Temple and Schur bounds for Ni₅ as a 5-site fragment of the triangular lattice

All 5 sites are Ni²⁺ (s = 1). H = Σ J Sᵢ·Sⱼ over 6 bonds (model values, cm⁻¹):
J = 11 on 3–5
J = 10 on 1–2, 2–3, 2–4, 4–5
J = 8 on 3–4
Bound E(S), the lowest energy of total spin S, and find the ground state's spin.

Bounds are rounded outwards (lower ones down, upper ones up), and the squared elements w and the terms of Schur's sum are rounded up. Errors and differences come from the printed numbers.

With S(…) summing spins, H is H₀ = 8 S₃·S₄ + 10 S(3,4)·S₅ + 10 S(1,3,4,5)·S₂ plus V = −10 S₂·S₅ + S₃·S₅. If S(3,4), S(3,4,5) and S(1,3,4,5) have spins a, b and c, H₀ has Kambe's levels ε = −a(a+1) + 5 b(b+1) − 5 c(c+1) + 5 S(S+1) − 36. Piece by piece,
  −10 S₂·S₅ ≥ −10×1×1 = −10
  S₃·S₅ ≥ −1×(1 + 1) = −2
So V ≥ −10 − 2 = −12.

By Weyl, a sector's nth level is at least its nth ε − 12; ρ is this bound for n = 2. Its first Kambe state has ⟨H⟩ = η ≥ E, where each bond of V adds J × projection factors × the dot product of the groups it joins. V's squared elements w to other states follow from 6j symbols, and only nonzero ones are listed. Temple gives E ≥ η − Σw/(ρ − η) if η < ρ. The Schur complement gives E ≥ L if L < ρ and Σ w/(ε − 12 − L) ≤ η − L.

S = 1, 15 multiplets: (a, b, c) = (2, 1, 2) at ε = −52, (1, 1, 2) at −48, (0, 1, 2) at −46, (1, 0, 1) at −38, …
  η = −52 − 10×(−1/4)×(−3) + 1×(1/2)×(−3) = −61, and ρ = −60.
  To (1, 1, 2) at −48: w < 0.4167
  To (2, 1, 1) at −32: w = 10²×5/48 < 10.42
  To (2, 2, 2) at −32: w = 10²×27/80 = 33.75
  To (2, 2, 1) at −12: w = 10²×1/80 = 1.25
  Temple: E ≥ −61 − 45.8367/1 ≥ −106.84, worse than Weyl's −64.
  Schur: L = −63.43 works, as 0.4167/3.43 + 10.42/19.43 + 33.75/19.43 + 1.25/39.43 ≤ 0.122 + 0.537 + 1.738 + 0.032 = 2.429 ≤ 2.43.

S = 0, 6 multiplets: (a, b, c) = (1, 0, 1) at ε = −48, (2, 1, 1) at −42, (1, 1, 1) at −38, (0, 1, 1) at −36, …
  η = −48 + 0 + 1×(1/2)×(−2) = −49, and ρ = −54.
  To (1, 1, 1) at −38: w = 10²×4/3 < 133.34
  Temple fails, as η ≥ ρ.
  Schur: L = −61.06 works, as 133.34/11.06 ≤ 12.0561 ≤ 12.06. Weyl's −60 is better.

S = 2, 15 multiplets: (a, b, c) = (2, 2, 3) at ε = −42, (1, 2, 3) at −38, (2, 1, 2) at −32, (1, 1, 2) at −28, …
  η = −42 − 10×(1/9)×(−4) + 1×(1/2)×(−1) = −685/18, between −38.05556 and −38.05555, and ρ = −50.
  To (1, 2, 3) at −38: w = 3/4 = 0.75
  To (2, 1, 2) at −32: w = 10²×21/25 = 84
  To (2, 2, 2) at −12: w = 10²×7/405 < 1.7284
  To (2, 3, 3) at −12: w = 10²×8/81 < 9.87655
  To (2, 3, 2) at 18: w = 10²×4/2025 < 0.197531
  Temple fails, as η ≥ ρ.
  Schur: L = −51.07 works, as 0.75/1.07 + 84/7.07 + 1.7284/27.07 + 9.87655/27.07 + 0.197531/57.07 ≤ 0.70094 + 11.88119 + 0.06385 + 0.36486 + 0.00347 = 13.01431 ≤ 13.01444.

Diagonalization certifies −62.2089 ≤ E(1) ≤ −62.2088. Errors from that upper end, relative to η − E ≈ −61 + 62.2088 = 1.2088, with Schur and Ritz keeping the lowest Kambe states exactly:
  Weyl: ≥ −64 (148%)
  Temple: ≥ −106.84 (3692%)
  1 state: ≥ −63.43 (101%), ≤ −61 (100%)
  2 states: ≥ −63.35 (94%), ≤ −61.02 (98.3%)
  3 states: ≥ −63.35 (94%), ≤ −61.02 (98.3%)
  6 states: ≥ −62.234 (2.1%), ≤ −62.173 (3.0%)
  9 states: ≥ −62.232 (1.9%), ≤ −62.175 (2.8%)
  14 states: ≥ −62.2103 (0.12%), ≤ −62.2062 (0.22%)
Second-order perturbation theory, −61 − 0.4167/4 − 10.42/20 − 33.75/20 − 1.25/40 ≈ −63.34, is too low by 94% of η − E.

For other spins Weyl gives E(3) ≥ −34 from (2, 3, 4), E(4) ≥ 6 from (2, 3, 4), E(5) ≥ 56 from (2, 3, 4). So S = 1 is lowest, by between −60 + 62.2088 = 2.2088 and −49 + 62.2089 = 13.2089 cm⁻¹.